A moment bootstrap for the extended Hubbard model on the chain at n = 2/3

Spin-½ electrons move on an infinite one-dimensional lattice. The bonds are j–(j+1). Each site has two bonds.

  H = Σ_bonds [−t T_ij + V n_i n_j] + Σ_sites U d_i,

with T_ij = Σ_σ (c†_iσ c_jσ + h.c.), n_i = n_i↑ + n_i↓ and d_i = n_i↑ n_i↓. Here t = 1, V = 0.5 and U = 2. There are n = 2/3 electrons per site, and e is the ground-state energy per site. Which families of operators raise the lower bound on e most?

Bounds on e are rounded outwards (lower ones down, upper ones up). Gaps and percentages come from the rounded bounds.

For any operators O_a, the matrix ⟨O_a† O_b⟩ is positive semidefinite. The expectation values (moments) of a ground state averaged over the symmetries of H obey this. So the least energy of all symmetric moments that do, and that have the given density, is a lower bound, which a sum of squares certifies. The equation of motion
  [c_1↑, H] = −[c_0↑ + c_2↑] + 2 n_1↓ c_1↑ + 0.5 [n_0 + n_2] c_1↑
suggests which O to try.

Positive density matrices on single bonds, kept throughout, give e ≥ −1.08853. At that optimum the amplitudes g = ⟨c†_i↑ c_j↑⟩ around a site have Σg² = 2 × 0.33205² ≈ 0.221, about at Pauli's limit ⟨n↑⟩(1 − ⟨n↑⟩) = 0.333 × 0.667 ≈ 0.222. Operators are taken from windows: those of radius 0 to 8, counted in bonds, around the sites 0 1 hold 2, 4, 6, 8, …, 16 and 18 sites. Taking as O every c_i and c†_i in the largest window gives −0.92071. That optimum has Σg² = 2 × 0.2771² ≈ 0.154. The site is empty, spin up, spin down or doubly occupied with probabilities 0.354, 0.3125, 0.3125 and 0.021, for which Cauchy–Schwarz allows 0.3125(√0.354 + √0.021)² ≈ 0.171. Adding b_iσ = (2n_i,−σ − 1)c_iσ gives −0.85801. With windows of radius 0, 1, 2, 3, 5 and 8 this bound is −1.08853, −0.91966, −0.89539, −0.87111, −0.86227 and −0.85801.

Upper bounds come from trial states. Uncorrelated sites, filled at random so as to minimize just the on-site terms, have energy 2/9. A Hartree–Fock state in a tripled cell (local spins up to 0.08, hardly any net spin) gives e ≤ −0.73510. Matrix-product states of bond dimension 16, 40 and 100 give e ≤ −0.76614, −0.77006 and −0.77080. A gap is the distance from a lower bound to −0.77080, relative to the energy 2/9 + 0.77080 ≈ 0.99302 gained over the uncorrelated sites.

Each round now tries every remaining family and keeps the best. One-site operators fill the window of radius 7, and the others that of radius 6, which has 13 bonds. Here a pair i, j is a bond; a triple i, j, k is any three connected sites; l is two bonds from i; ñ_i = n_i − 1; S is the spin. Adjoints and all spin components are included. The 4-site ρ is the density matrix of the sites 0 1 2 3. A ground state also has ⟨[H, O]⟩ = 0, which is tried for number-conserving O of low degree whose equation needs no new moments. Trials above a size limit were skipped. Each entry is the rise of the rounded lower bound, in percent of the distance 0.08721 from −0.85801 to the upper bound, and 0 stands for anything under 0.05.
family | new moments at first | round 1 | round 2 | round 3 | round 4 | round 5 | round 6
{n_i, n_i², S_i, c†_i c_j} | 142 | 41.3 | 1.0 | 5.4 | 1.1 | 1.4 | 0.7
{c_i c_i, c_i c_j} | 51 | 0 | 0.3 | 1.7 | 0.1 | 0.1 | 0.1
ñ_i c_j | 93 | 54.9 | kept | kept | kept | kept | kept
S_i c_j | 126 | 10.7 | 11.5 | 7.8 | kept | kept | kept
c†_i c_j c_j | 93 | 0.3 | 5.4 | 3.8 | 1.6 | 1.3 | 1.2
ñ_i ñ_j | 13 | 0 | 0 | 0 | 0 | 0 | 0
S_i b_j | 126 | 1.8 | 0.6 | 4.7 | 0.4 | 1.0 | not tried
ñ_i b_j | 93 | 40.8 | 6.1 | 2.1 | 0.3 | 0.4 | 0.3
ñ_i ñ_j c_k | 181 | 0 | 5.2 | 2.0 | 1.6 | 1.7 | kept
c_i c_j c_k | 53 | 0 | 0 | 0 | 0 | 0 | 0
c†_i c_l | 46 | 0 | 0 | 0 | 0 | 0 | 0
S_i c_l | 120 | 1.8 | 4.1 | 7.1 | 2.2 | kept | kept
4-site ρ | 456 | 53.8 | 14.8 | kept | kept | kept | kept
⟨[H, O]⟩ = 0 | 0 | no equations | no equations | 1.6 | 0.5 | 0.2 | 0.2
Once ñ_i c_j is in, the gain from ñ_i ñ_j c_k grows from 0% to 5.2%. Once ñ_i c_j is in, the gain from c†_i c_j c_j grows from 0.3% to 5.4%. Most of what {n_i, n_i², S_i, c†_i c_j} offered in round 1 is also supplied by ñ_i c_j. Most of what 4-site ρ offered in round 1 is also supplied by ñ_i c_j.

In the ladder each row adds to those above it. The last columns are some uncertified means at one optimum. Sums and limits use their unrounded values.
added | moments | largest matrix | seconds for this solve alone | lower bound | gap | d_i | T_ij | n_i n_j | S_i·S_j | Σg² | its Cauchy–Schwarz limit
bonds only | 10 | 4 | <0.1 | −1.08853 | 32% | 0.073 | 1.328 | 0.187 | −0.141 | 0.221 | 0.214
c_i | 26 | 18 | <0.1 | −0.92071 | 15% | 0.021 | 1.108 | 0.292 | −0.219 | 0.154 | 0.171
b_i | 58 | 36 | <0.1 | −0.85801 | 8.8% | 0.061 | 1.085 | 0.212 | −0.130 | 0.147 | 0.208
ñ_i c_j | 151 | 62 | 0.2 | −0.81010 | 4.0% | 0.053 | 1.060 | 0.287 | −0.166 | 0.141 | 0.204
4-site ρ | 592 | 62 | 1 | −0.79716 | 2.7% | 0.064 | 1.071 | 0.292 | −0.116 | 0.143 | 0.210
S_i c_j | 740 | 88 | 2 | −0.79039 | 2.0% | 0.069 | 1.073 | 0.288 | −0.136 | 0.144 | 0.213
S_i c_l | 966 | 112 | 3 | −0.78848 | 1.8% | 0.070 | 1.073 | 0.288 | −0.136 | 0.144 | 0.213
ñ_i ñ_j c_k | 1276 | 148 | 10 | −0.78699 | 1.6% | 0.071 | 1.073 | 0.290 | −0.136 | 0.144 | 0.213
c†_i c_j c_j | 1534 | 174 | 12 | −0.78595 | 1.5% | 0.071 | 1.073 | 0.290 | −0.136 | 0.144 | 0.214

From the bound −0.78595 after round 6, leaving out c_i costs 0.01684; ñ_i c_j costs 0.00368; 4-site ρ costs 0.00355; S_i c_j costs 0.00266; b_i costs 0.00253; S_i c_l costs 0.00164; ñ_i ñ_j c_k costs 0.00138; c†_i c_j c_j costs 0.00104.

The gap 0.01515 of the best bound splits among the terms of H by the difference of their uncertified means:
term | coefficient per site | mean in the bound | in the best trial state | part of the gap
d_i | 2 | 0.0710 | 0.0750 | 0.0080
T_ij | −1 | 1.0731 | 1.0708 | 0.0023
n_i n_j | 0.5 | 0.2903 | 0.3000 | 0.0049

Result: −0.78595 ≤ e ≤ −0.77080, a gap of 1.5%. The best mean-field energy found, −0.73510, is too high by 0.03570 to 0.05085.